A conformal image of the disc, of degree 7

The region is the image of |z| < 1 under f = z + z²/2 + z³/3 + 3z⁴/16 + z⁵/10 + z⁶/12 + z⁷/14. Bound the lowest eigenvalue λ of the continuum −∇² with a hard wall.

Bounds are rounded outwards (lower ones down, upper ones up). Gaps and percentages come from the printed bounds.

Here f′ = 1 + z + z² + 3z³/4 + z⁴/2 + z⁵/2 + z⁶/2. As (1 − z)f′ = 1 − z³/4 − z⁴/4 − z⁷/2 has a positive real part, f is close-to-convex and so one-to-one (Kaplan). Pulled back to the disc, with z = r exp(iθ), the problem is −∇²ψ = λ|f′|²ψ. The area is π(1 + 1/2 + 1/3 + 9/64 + 1/20 + 1/24 + 1/28) ≤ 2.10134π, so with j = 2.4048255…, Faber–Krahn gives λ ≥ j²/2.10134 ≥ 2.752. The trial state 1 − r² gives λ ≤ 1/(1/6 + 1/24 + 1/60 + 3/640 + 1/840 + 1/1344 + 1/2016) ≤ 4.309. The torsion function solves −∇²w₁ = |f′|² term by term:

source | term of w₁ | ∫source×w₁/π
1 | (1 − r²)/4 | 51/256
r² | (1 − r⁴)/16 | 0.070595
r⁴ | (1 − r⁶)/36 | 0.036675
9r⁶/16 | 9(1 − r⁸)/1024 | 0.012709
r⁸/4 | (1 − r¹⁰)/400 | 0.003839
r¹⁰/4 | (1 − r¹²)/576 | 0.002784
r¹²/4 | (1 − r¹⁴)/784 | 0.002112
2r × cos θ | (r − r³)/4 × cos θ | 149/1920
2r³ × cos θ | (r − r⁵)/12 × cos θ | 0.040468
3r⁵/2 × cos θ | (r − r⁷)/32 × cos θ | 0.018742
3r⁷/4 × cos θ | 3(r − r⁹)/320 × cos θ | 0.006380
r⁹/2 × cos θ | (r − r¹¹)/240 × cos θ | 0.003087
r¹¹/2 × cos θ | (r − r¹³)/336 × cos θ | 0.002345
2r² × cos 2θ | (r² − r⁴)/6 × cos 2θ | 169/6720
3r⁴/2 × cos 2θ | 3(r² − r⁶)/64 × cos 2θ | 0.011623
r⁶ × cos 2θ | (r² − r⁸)/60 × cos 2θ | 0.005268
3r⁸/4 × cos 2θ | (r² − r¹⁰)/128 × cos 2θ | 0.002865
r¹⁰/2 × cos 2θ | (r² − r¹²)/280 × cos 2θ | 0.001449
3r³/2 × cos 3θ | 3(r³ − r⁵)/32 × cos 3θ | 0.006822
r⁵ × cos 3θ | (r³ − r⁷)/40 × cos 3θ | 13/4200
r⁷ × cos 3θ | (r³ − r⁹)/72 × cos 3θ | 0.002246
3r⁹/4 × cos 3θ | 3(r³ − r¹¹)/448 × cos 3θ | 0.001279
r⁴ × cos 4θ | (r⁴ − r⁶)/20 × cos 4θ | 3/1600
r⁶ × cos 4θ | (r⁴ − r⁸)/48 × cos 4θ | 0.001360
r⁸ × cos 4θ | (r⁴ − r¹⁰)/84 × cos 4θ | 0.001032
r⁵ × cos 5θ | (r⁵ − r⁷)/24 × cos 5θ | 1/1152
r⁷ × cos 5θ | (r⁵ − r⁹)/56 × cos 5θ | 0.000655
r⁶ × cos 6θ | (r⁶ − r⁸)/28 × cos 6θ | 1/3136

The last column adds up to m₁ ≤ 0.54247. The disc with the same torsional rigidity πm₁ has a lower level (Kohler-Jobin), so λ ≥ j²/√(8m₁) ≥ 2.7760. Iterate −∇²wₙ₊₁ = |f′|²wₙ exactly, with mₙ = ∫|f′|²wₙ/π and m₀ = area/π. Then wₙ has the energy m₂ₙ₋₁/m₂ₙ, an upper bound, and the variance m₂ₙ₋₂/m₂ₙ − (m₂ₙ₋₁/m₂ₙ)². From below, Payne–Rayner's (∫ψ)² ≥ (4π/λ)∫ψ² gives λ²ⁿ⁺¹ ≥ 4/m₂ₙ, and Temple can use λ₂ ≥ 5.5, twice Faber–Krahn's bound (Krahn–Szegő).

n | m₂ₙ₋₁ | m₂ₙ | variance | Payne–Rayner | Temple | upper | Temple's gap/upper | time so far
1 | 0.5424649 | 0.1877400 | 2.844 | 2.7722 | 1.800 | 2.890 | 38% | 5 ms
2 | 0.06704560 | 0.02406492 | 0.039 | 2.7805 | 2.771 | 2.7861 | 0.54% | 30 ms
3 | 0.008645597 | 0.003106560 | 0.00132 | 2.7813 | 2.78252 | 2.783014 | 0.018% | 0.1 s

The best mixtures of the first two, three and four iterates put λ in [2.7764, 2.7834], [2.782884, 2.782902] and [2.782901, 2.782902]. Against the last upper bound, Faber–Krahn is 1.1% too low, and Kohler-Jobin 0.25%.